Choosing moments to bound the energy of [6]dendralene in the Pariser–Parr–Pople model

The molecule is C₁₂H₁₄, with the SMILES C=CC(=C)C(=C)C(=C)C(=C)C=C. Its 12 carbons, numbered in that order, have one π orbital each, and the 11 bonds are 1–2–3–4, 5–6, 7–8, 9–10, 11–12, 3–5, 5–7, 7–9 and 9–11. The Hamiltonian is H = −t Σ hᵢⱼ + U Σ nᵢ↑nᵢ↓ + Σ Vᵢⱼ(nᵢ − 1)(nⱼ − 1), where hᵢⱼ = Σσ (c†ᵢσ cⱼσ + h.c.) hops along a bond. Here t = 2.4 eV and U = 11.13 eV. The geometry is idealized as flat, with bonds of 1.4 Å and 120° angles; 1–2–3–5, 2–3–5–7, 3–5–7–9, 5–7–9–11 and 7–9–11–12 are trans. The last sum has each pair of atoms once. At r Å apart, Vᵢⱼ is the Mataga–Nishimoto form U/(1 + Ur/14.4) rounded to 0.01 eV, which at the shortest distances gives 5.35 eV at 1.40 Å, 3.87 eV at 2.425 Å and 3.52 eV at 2.80 Å.

E₀ is the lowest energy of this finite lattice model with 12 π electrons. Which of nine families of constraints raise a lower bound on it most cheaply?

Bounds are rounded outwards (lower ones down, upper ones up). Unless stated otherwise, gaps and percentages come from the printed numbers.

The Hückel levels are ±5.393, ±4.325, ±2.993, ±1.925, ±1.332 and ±1.068 eV, so 12 free electrons close a shell below a gap of 2.136 eV, at a total of −34.07 eV. With the interaction, the best determinant found, which breaks spin symmetry with |n↑ − n↓| up to 0.73, gives E₀ ≤ −17.4864 eV, and a Lanczos vector of spin 0 over 853,776 determinants gives E₀ ≤ −20.3262 eV. Their difference, 2.8398 eV, serves as the correlation energy.

A ground state makes the matrix ⟨A†B⟩ positive semidefinite for A, B in any list of operators, and has ⟨A†(Σnᵢ − 12)⟩ = 0, so the least ⟨H⟩ under these conditions is a lower bound. The first list has 1, cᵢσ, nᵢ, nᵢ↑nᵢ↓, cᵢ↑cᵢ↓, the spins Sᵢ and their adjoints. Averaging over spin rotations, particle–hole conjugation and the symmetry (1↔12, 2↔11, 3↔9, 4↔10, 5↔7, 6↔8) leaves 171 unknown moments, and the bound is −34.0697 eV, which up to rounding is no better than dropping the interaction. No state has the optimal moments found. They make atom 3 empty, single and double with probabilities p₀ = 0.000, p₁ = 1.000 and p₂ = 0.000, for which Cauchy–Schwarz limits √(⟨h₂₃⟩² + ⟨h₃₄⟩² + ⟨h₃₅⟩²) to √(8p₁)(√p₀ + √p₂) = 0.00, yet they have √(0.825² + 1.651² + 0.755²) = 1.99.

At atom 3 the equations of motion are
  [c₃↑, H] = −2.4c₂↑ − 2.4c₄↑ − 2.4c₅↑ + 11.13n₃↓c₃↑ + φc₃↑,
  [n₃↓c₃↑, H] = 11.13n₃↓c₃↑ + φn₃↓c₃↑ − 2.4(n₃↓c₂↑ − S⁻₃c₂↓ + c†₂↓c₃↑c₃↓) − 2.4(n₃↓c₄↑ − S⁻₃c₄↓ + c†₄↓c₃↑c₃↓) − 2.4(n₃↓c₅↑ − S⁻₃c₅↓ + c†₅↓c₃↑c₃↓),
where φ = 5.35(n₂ − 1) + 5.35(n₄ − 1) + 5.35(n₅ − 1) + 3.87(n₁ − 1) + … is the potential of the other atoms.
They suggest some of these nine candidates, each taken together with adjoints, spin-rotated images and i ↔ j:
- Hubbard operators: nᵢ↓cᵢ↑ on the 12 atoms
- hops: Σσ c†ᵢσ cⱼσ on the 11 bonds
- singlet pairs: cᵢ↑cⱼ↓ − cᵢ↓cⱼ↑ on the 11 bonds
- spin-dressed electrons: Sᶻᵢcⱼ↑ + S⁻ᵢcⱼ↓ on the 11 bonds
- charge-dressed electrons: nᵢcⱼ↑ on the 11 bonds
- spin-3/2 operators: S⁺ᵢcⱼ↓ on the 11 bonds
- exchange operators: Sᵢ·Sⱼ on the 11 bonds
- distant spin dressings: Sᶻᵢcₖ↑ + S⁻ᵢcₖ↓ on the 14 pairs i, k two bonds apart
- two-site density matrices: ρ ⪰ 0 on the 11 bonds

Each round tries every candidate left. The table gives the share of the remaining gap that it closes, and in brackets the moments that it adds. Of those that close at least 2% and a third of the round's largest share, the best per added moment is kept. A row ends when its family is kept. We stop after six rounds. Figures for sets whose bounds aren't printed use unrounded values.

candidate | round 1 | round 2 | round 3 | round 4 | round 5 | round 6
Hubbard operators | 79% (51) | 66% (45)
hops | 56% (115) | 35% (115) | 28% (115)
singlet pairs | 52% (30) | 20% (30) | 0% (30) | 0% (30) | 7% (23) | 11% (23)
spin-dressed electrons | 0% (114) | 45% (108) | 35% (163) | 59% (163)
charge-dressed electrons | 61% (114) | 37% (108) | 39% (163) | 32% (163) | 33% (238) | 24% (238)
spin-3/2 operators | 0% (73) | 5% (67) | 0% (67) | 9% (67) | 31% (46)
exchange operators | 0% (85) | 0% (85) | 0% (85) | 0% (140) | 0% (126) | 0% (126)
distant spin dressings | 0% (163) | 8% (163) | 16% (233) | 38% (233) | 47% (345) | 23% (327)
two-site density matrices | 42% (6)

round | added | moments | largest block | seconds for the kept set | E₀ ≥ | gap/correlation energy
1 | two-site density matrices | 177 | 7 | 0.2 | −28.3456 | 282%
2 | Hubbard operators | 222 | 12 | 0.2 | −23.0823 | 97%
3 | hops | 337 | 13 | 0.3 | −22.3241 | 70%
4 | spin-dressed electrons | 500 | 23 | 0.4 | −21.1521 | 29%
5 | spin-3/2 operators | 546 | 23 | 0.5 | −20.8958 | 20%
6 | singlet pairs | 569 | 23 | 0.7 | −20.8337 | 18%

The spin-dressed electrons work together with the two-site density matrices: they raise the bound by under 0.001 eV in round 1, but by 3.634 eV in round 2. Once the two-site density matrices are in, the gain from singlet pairs falls from 7.107 eV to 1.616 eV. Leaving one family out of the final set multiplies its gap by 1.02 (two-site density matrices), 1.19 (Hubbard operators), 3.1 (hops), 3.3 (spin-dressed electrons), 1.51 (spin-3/2 operators) and 1.12 (singlet pairs).

Here are some uncertified moments of the optima found, beside the symmetry-averaged trial state's. Spin correlations are left out where the energy needn't fix them yet.

moment | round 1 | round 2 | round 6 | trial state
⟨n₁↑n₁↓⟩ | 0.086 | 0.113 | 0.119 | 0.120
⟨n₂↑n₂↓⟩ | 0.086 | 0.146 | 0.144 | 0.145
⟨n₃↑n₃↓⟩ | 0.057 | 0.161 | 0.162 | 0.163
⟨n₄↑n₄↓⟩ | 0.057 | 0.098 | 0.111 | 0.116
⟨n₅↑n₅↓⟩ | 0.065 | 0.159 | 0.162 | 0.162
⟨h₁₂⟩ | 1.508 | 1.555 | 1.562 | 1.589
⟨h₂₃⟩ | 1.234 | 0.878 | 0.771 | 0.714
⟨h₃₄⟩ | 1.263 | 1.381 | 1.423 | 1.473
⟨h₃₅⟩ | 0.911 | 0.804 | 0.752 | 0.669
⟨h₅₆⟩ | 1.342 | 1.397 | 1.419 | 1.481
⟨S₁·S₂⟩ | – | – | −0.478 | −0.490
⟨S₂·S₃⟩ | – | – | −0.128 | −0.104
⟨S₃·S₄⟩ | – | – | −0.411 | −0.426
⟨S₃·S₅⟩ | – | – | −0.123 | −0.088

The mean occupations per one-electron orbital, each rounded on its own, are:

level | round 1 | round 2 | round 6 | trial state
−5.393 | 1.956 | 1.976 | 1.942 | 1.934
−4.325 | 1.953 | 1.961 | 1.925 | 1.916
−2.993 | 1.972 | 1.921 | 1.890 | 1.881
−1.925 | 1.968 | 1.834 | 1.837 | 1.829
−1.332 | 1.947 | 1.723 | 1.772 | 1.774
−1.068 | 1.955 | 1.637 | 1.708 | 1.729
1.068 | 0.045 | 0.363 | 0.292 | 0.271
1.332 | 0.053 | 0.277 | 0.228 | 0.226
1.925 | 0.032 | 0.166 | 0.163 | 0.171
2.993 | 0.028 | 0.079 | 0.110 | 0.119
4.325 | 0.047 | 0.039 | 0.074 | 0.084
5.393 | 0.044 | 0.025 | 0.059 | 0.066

With the multipliers checked in interval arithmetic, the families kept give −20.8337 ≤ E₀ ≤ −20.3262 eV. For the plain Hubbard model on the same graph, in units of t, here is the bracket with the first list and Hubbard operators, and the share of it that one more family closes.

model | Hubbard, U = 1t | Hubbard, U = 2t | Hubbard, U = 4t
E₀ ≤ | −11.488 | −9.341 | −6.422
E₀ ≥ | −11.622 | −9.754 | −7.278
hops | 0% | 0% | 0%
singlet pairs | 0% | 0% | 0%
spin-dressed electrons | 66% | 64% | 61%
charge-dressed electrons | 30% | 23% | 20%
spin-3/2 operators | 0% | 0% | 0%
exchange operators | 0% | 0% | 0%
distant spin dressings | 41% | 39% | 34%
two-site density matrices | 0% | 0% | 0%